²⁹Si in the d5/2–s1/2 shell model with a surface delta force, spin 1/2

²⁹Si is modelled as six protons and seven neutrons outside an inert ¹⁶O core, in the finite basis of the orbits 0d5/2 and 1s1/2 at ε = 0 and 0.9 MeV. They interact only through the surface delta force −4πA δ(Ω₁₂), with all radial integrals set to 1 and A = 0.7 MeV. Bound E, the lowest of the 5 levels with spin I = 1/2.

After allowing for any numerical error, bounds are rounded outwards (lower ones down, upper ones up). Gaps come from the printed numbers.

Diagonal elements of the interaction V, in MeV:
d5/2–d5/2, J = 0…5: −2.10, −1.14, −0.48, −0.64, −0.20, −1.00
d5/2–s1/2, J = 2, 3: −0.56, −1.40 (T = 0) and −0.84, 0 (T = 1)
s1/2–s1/2, J = 0, 1: −0.70, −0.70
Between J = 0 pairs in d5/2, s1/2, V ≈ [−2.10, −1.21; −1.21, −0.70].

Average over all determinants of protons (d5/2)⁶, neutrons (d5/2)⁶ (s1/2)¹. Pair counts times means of the unrounded V, isospin 0 then 1, are 21·(−0.900) + 45·(−0.420) for d5/2–d5/2 and 3·(−1.050) + 9·(−0.350) for d5/2–s1/2. With Σε = 0.9, this centroid, taken without regard to spin, is −43.20.

H is the sum over 78 pairs of V + (ε₁ + ε₂)/12, whose lowest eigenvalues, with their (J, T), are at least −2.764 (0, 1), −1.974 (3, 0), −1.725 (1, 0) and −1.274 (2, 1). So E ≥ 78·(−2.764) ≥ −215.60. By Sasaki's bound one pair state holds at most (13 − 1)/2 = 6 pairs, so filling the multiplets gives E ≥ 18·(−2.764) + 42·(−1.974) + 18·(−1.725) ≥ −163.71.

Minimizing ⟨H⟩ over two-body density matrices that obey necessary conditions gives a lower bound. Coupled to good angular momentum, the matrix has 16 entries, with ⟨I²⟩ = 3/4 and ⟨T²⟩ ≥ 3/4. D, Q and G require ⟨O†O⟩ ≥ 0 for O = aa, a†a† and a†a, and T1 and T2 require ⟨O†O + OO†⟩ ≥ 0 for a†a†a† and a†a†a, in blocks labelled by the rank and isospin of O. Where a row's optimum clearly violates a block not yet imposed, one is named.
conditions | blocks, largest size | E ≥ | gap | violated eigenvalue | time
D | 8, 2 | −142.67 | 4321% | G(1, 0): −17 | 8 ms
DQ | 16, 2 | −46.64 | 53% | G(1, 0): −0.13 | 10 ms
DG | 20, 3 | −49.43 | 177% | Q(3, 0): −0.14 | 20 ms
DQG | 28, 3 | −46.02 | 25% | T2(3/2, 1/2): −0.018 | 20 ms
+T1 | 40, 6 | −46.02 | 25% | T2(3/2, 1/2): −0.018 | 30 ms
+T2 | 55, 18 | −45.90 | 20% | – | 80 ms
From above, diagonalization (34 states, 10 ms) gives −45.45. So −45.90 ≤ E ≤ −45.45 MeV, with the lower bound from the +T2 row, whose own certificate isn't printed. Gaps to that upper bound are shares of 2.25 MeV, the trial state's gain below the centroid.

In the trial state, the DQG certificate's squares make up its gap of 0.57 MeV (G 84%, Q 16%). Of its 12 G blocks, these matter most. Listed, from unrounded values, are the lowest eigenvalue at the DQ optimum, the MeV lost if the block is dropped, its squares' value in the trial state, and the main transitions in its leading square.
block | eigenvalue | loss | value | transitions
(1, 0) | −0.13 | 0.37 | 0.25 | 91% d5/2→d5/2, 9% s1/2→s1/2
(3, 0) | −0.04 | 0.018 | 0.18 | 56% s1/2→d5/2, 24% d5/2→d5/2, 20% d5/2→s1/2
(2, 0) | 0.07 | 0.0052 | 0.03 | 69% s1/2→d5/2, 31% d5/2→s1/2

The orbits' occupations (uncertified), and the number of pairs in the fullest J = 0 isotriplet:
optimum | d5/2 | s1/2 | pairs
DQ | 10.38 | 2.62 | 3.44
DQG | 10.39 | 2.61 | 3.35
+T1 | 10.39 | 2.61 | 3.35
+T2 | 10.38 | 2.62 | 3.24
diagonalization | 10.65 | 2.35 | 2.89

The lowest level of each of these spins, with the same H, has these two lower bounds and upper bound:
I | DQG | +T2 | E ≤
1/2 | −46.02 | −45.90 | −45.45
3/2 | −46.00 | −45.82 | −43.39
5/2 | −45.66 | −45.42 | −44.82
7/2 | −44.92 | −44.59 | −42.12
9/2 | −43.84 | −43.49 | −42.73
11/2 | −42.27 | −42.08 | −41.23
13/2 | −40.21 | −40.21 | −40.19
These figures can't order I = 3/2 against I = 1/2. Above the I = 1/2 level, I = 5/2 lies at 0.03 to 1.08, I = 9/2 lies at 1.96 to 3.17 and I = 7/2 lies at 0.86 to 3.78 MeV, and I = 11/2 and 13/2 lie above it too.